Pair creation of bosons on a graph of five sites and six bonds

The a are boson annihilation operators. Enclose the lowest eigenvalue E₀ of
  (a) H = 10a₁†a₁ + 10a₂†a₂ + 10a₃†a₃ + 7a₄†a₄ + 10a₅†a₅ + (2a₁a₂ + 2a₁a₃ + a₂a₃ + 2a₂a₄ + 2a₃a₄ + a₄a₅ + h.c.)
  (b) H = 6a₁†a₁ + 6a₂†a₂ + 6a₃†a₃ + 6a₄†a₄ + 6a₅†a₅ + (a₁a₂ + a₁a₃ + a₂a₃ + a₂a₄ + a₃a₄ + a₄a₅ + h.c.)
  (c) H = 7a₁†a₁ + 8a₂†a₂ + 8a₃†a₃ + 8a₄†a₄ + 7a₅†a₅ + (2a₁a₂ + 2a₁a₃ − 2a₂a₃ + 2a₂a₄ + 2a₃a₄ + 2a₄a₅ + h.c.)

Bounds are rounded outwards (lower ones down, upper ones up). Percentages come from the rounded numbers as printed.

(a) Write |A|² for A†A, and share each pair term between the squares of its two sites:
  |9a₁ + a₂† + a₃†|² = 2 + 81a₁†a₁ + a₂†a₂ + a₃†a₃ + (9a₁a₂ + 9a₁a₃ + a₃†a₂ + h.c.)
  |2a₁† + 18a₂ + a₃† + 2a₄†|² = 9 + 4a₁†a₁ + 324a₂†a₂ + a₃†a₃ + 4a₄†a₄ + (36a₁a₂ + 2a₃†a₁ + 4a₄†a₁ + 18a₂a₃ + 36a₂a₄ + 2a₄†a₃ + h.c.)
  |2a₁† + a₂† + 18a₃ + 2a₄†|² = 9 + 4a₁†a₁ + a₂†a₂ + 324a₃†a₃ + 4a₄†a₄ + (2a₂†a₁ + 36a₁a₃ + 4a₄†a₁ + 18a₂a₃ + 2a₄†a₂ + 36a₃a₄ + h.c.)
  |2a₂† + 2a₃† + 12a₄ + a₅†|² = 9 + 4a₂†a₂ + 4a₃†a₃ + 144a₄†a₄ + a₅†a₅ + (4a₃†a₂ + 24a₂a₄ + 2a₅†a₂ + 24a₃a₄ + 2a₅†a₃ + 12a₄a₅ + h.c.)
  |a₄† + 18a₅|² = 1 + a₄†a₄ + 324a₅†a₅ + (18a₄a₅ + h.c.)
Subtracting these from H with weights 1/9, 1/36, 1/36, 1/24, 1/36 leaves R, where
  72R = −81 + 56a₁†a₁ + 50a₂†a₂ + 50a₃†a₃ + 54a₄†a₄ + 69a₅†a₅ − (4a₂†a₁ + 4a₃†a₁ + 16a₄†a₁ + 20a₃†a₂ + 4a₄†a₂ + 6a₅†a₂ + 4a₄†a₃ + 6a₅†a₃ + h.c.).
Its quadratic part is diagonally dominant, hence nonnegative, so E₀ ≥ −9/8 = −1.125.

For an upper bound, take (16 − 2a₁†a₂† − 2a₁†a₃† − a₂†a₃† − 2a₂†a₄† − 2a₃†a₄† − a₄†a₅†)|0⟩. With amplitudes v₀ and vᵢⱼ, pair couplings g and frequencies ω, the energy is 2v₀Σ gᵢⱼvᵢⱼ + Σ (ωᵢ + ωⱼ)vᵢⱼ² over the squared norm. So ⟨H⟩ = [32·(−18) + 20·4 + 20·4 + 20 + 17·4 + 17·4 + 17]/274 = −243/274 ≤ −0.8868.

Hence −1.125 ≤ E₀ ≤ −0.8868, a gap of 27% of the trial energy's depth below the vacuum (at 0). Numerically (uncertified) E₀ ≈ −1.0355, so the upper bound has 62% of the slack.

(b) Take
  |10a₁ + a₂† + a₃†|² = 2 + 100a₁†a₁ + a₂†a₂ + a₃†a₃ + (10a₁a₂ + 10a₁a₃ + a₃†a₂ + h.c.)
  |a₁† + 10a₂ + a₃† + a₄†|² = 3 + a₁†a₁ + 100a₂†a₂ + a₃†a₃ + a₄†a₄ + (10a₁a₂ + a₃†a₁ + a₄†a₁ + 10a₂a₃ + 10a₂a₄ + a₄†a₃ + h.c.)
  |a₁† + a₂† + 10a₃ + a₄†|² = 3 + a₁†a₁ + a₂†a₂ + 100a₃†a₃ + a₄†a₄ + (a₂†a₁ + 10a₁a₃ + a₄†a₁ + 10a₂a₃ + a₄†a₂ + 10a₃a₄ + h.c.)
  |a₂† + a₃† + 10a₄ + a₅†|² = 3 + a₂†a₂ + a₃†a₃ + 100a₄†a₄ + a₅†a₅ + (a₃†a₂ + 10a₂a₄ + a₅†a₂ + 10a₃a₄ + a₅†a₃ + 10a₄a₅ + h.c.)
  |a₄† + 10a₅|² = 1 + a₄†a₄ + 100a₅†a₅ + (10a₄a₅ + h.c.)
Subtracting these from H with weights 1/20, 1/20, 1/20, 1/20, 1/20 leaves R, where
  20R = −12 + 18a₁†a₁ + 17a₂†a₂ + 17a₃†a₃ + 17a₄†a₄ + 19a₅†a₅ − (a₂†a₁ + a₃†a₁ + 2a₄†a₁ + 2a₃†a₂ + a₄†a₂ + a₅†a₂ + a₄†a₃ + a₅†a₃ + h.c.).
Its quadratic part is diagonally dominant, hence nonnegative, so E₀ ≥ −3/5 = −0.6.

For an upper bound, take (12 − a₁†a₂† − a₁†a₃† − a₂†a₃† − a₂†a₄† − a₃†a₄† − a₄†a₅†)|0⟩. So ⟨H⟩ = [24·(−6) + 12 + 12 + 12 + 12 + 12 + 12]/150 = −0.48.

Hence −0.6 ≤ E₀ ≤ −0.48, a gap of 25% of the trial energy's depth below the vacuum (at 0). Numerically E₀ ≈ −0.5191, so the lower bound has 67% of the slack.

(c) Take
  |6a₁ + a₂† + a₃†|² = 2 + 36a₁†a₁ + a₂†a₂ + a₃†a₃ + (6a₁a₂ + 6a₁a₃ + a₃†a₂ + h.c.)
  |a₁† + 6a₂ − a₃† + a₄†|² = 3 + a₁†a₁ + 36a₂†a₂ + a₃†a₃ + a₄†a₄ + (6a₁a₂ − a₃†a₁ + a₄†a₁ − 6a₂a₃ + 6a₂a₄ − a₄†a₃ + h.c.)
  |a₁† − a₂† + 7a₃ + a₄†|² = 3 + a₁†a₁ + a₂†a₂ + 49a₃†a₃ + a₄†a₄ − (a₂†a₁ − 7a₁a₃ − a₄†a₁ + 7a₂a₃ + a₄†a₂ − 7a₃a₄ + h.c.)
  |a₂† + a₃† + 7a₄ + a₅†|² = 3 + a₂†a₂ + a₃†a₃ + 49a₄†a₄ + a₅†a₅ + (a₃†a₂ + 7a₂a₄ + a₅†a₂ + 7a₃a₄ + a₅†a₃ + 7a₄a₅ + h.c.)
  |a₄† + 6a₅|² = 1 + a₄†a₄ + 36a₅†a₅ + (6a₄a₅ + h.c.)
Subtracting these from H with weights 1/6, 1/6, 1/7, 1/7, 1/6 leaves R, where
  42R = −78 + 29a₁†a₁ + 65a₂†a₂ + 22a₃†a₃ + 22a₄†a₄ + 36a₅†a₅ + (6a₂†a₁ + 7a₃†a₁ − 13a₄†a₁ − 13a₃†a₂ + 6a₄†a₂ − 6a₅†a₂ + 7a₄†a₃ − 6a₅†a₃ + h.c.).
The quadratic part of 42R is |−a₂ − a₃ + 6a₅|² + (7/3)|a₁ − 2a₂ + 3a₃ + a₄|² + (1/60)|40a₁ + 16a₂ − 23a₄|² + (28/5)|3a₂ + a₄|² + (21/4)|a₄|², so E₀ ≥ −13/7 ≥ −1.8572.

For an upper bound, take (8 − a₁†a₂† − a₁†a₃† + a₂†a₃† − a₂†a₄† − a₃†a₄† − a₄†a₅†)|0⟩. So ⟨H⟩ = [16·(−12) + 15 + 15 + 16 + 16 + 16 + 15]/70 = −99/70 ≤ −1.4142.

Hence −1.8572 ≤ E₀ ≤ −1.4142, a gap of 31% of the trial energy's depth below the vacuum (at 0). Numerically E₀ ≈ −1.7144, so the upper bound has 68% of the slack.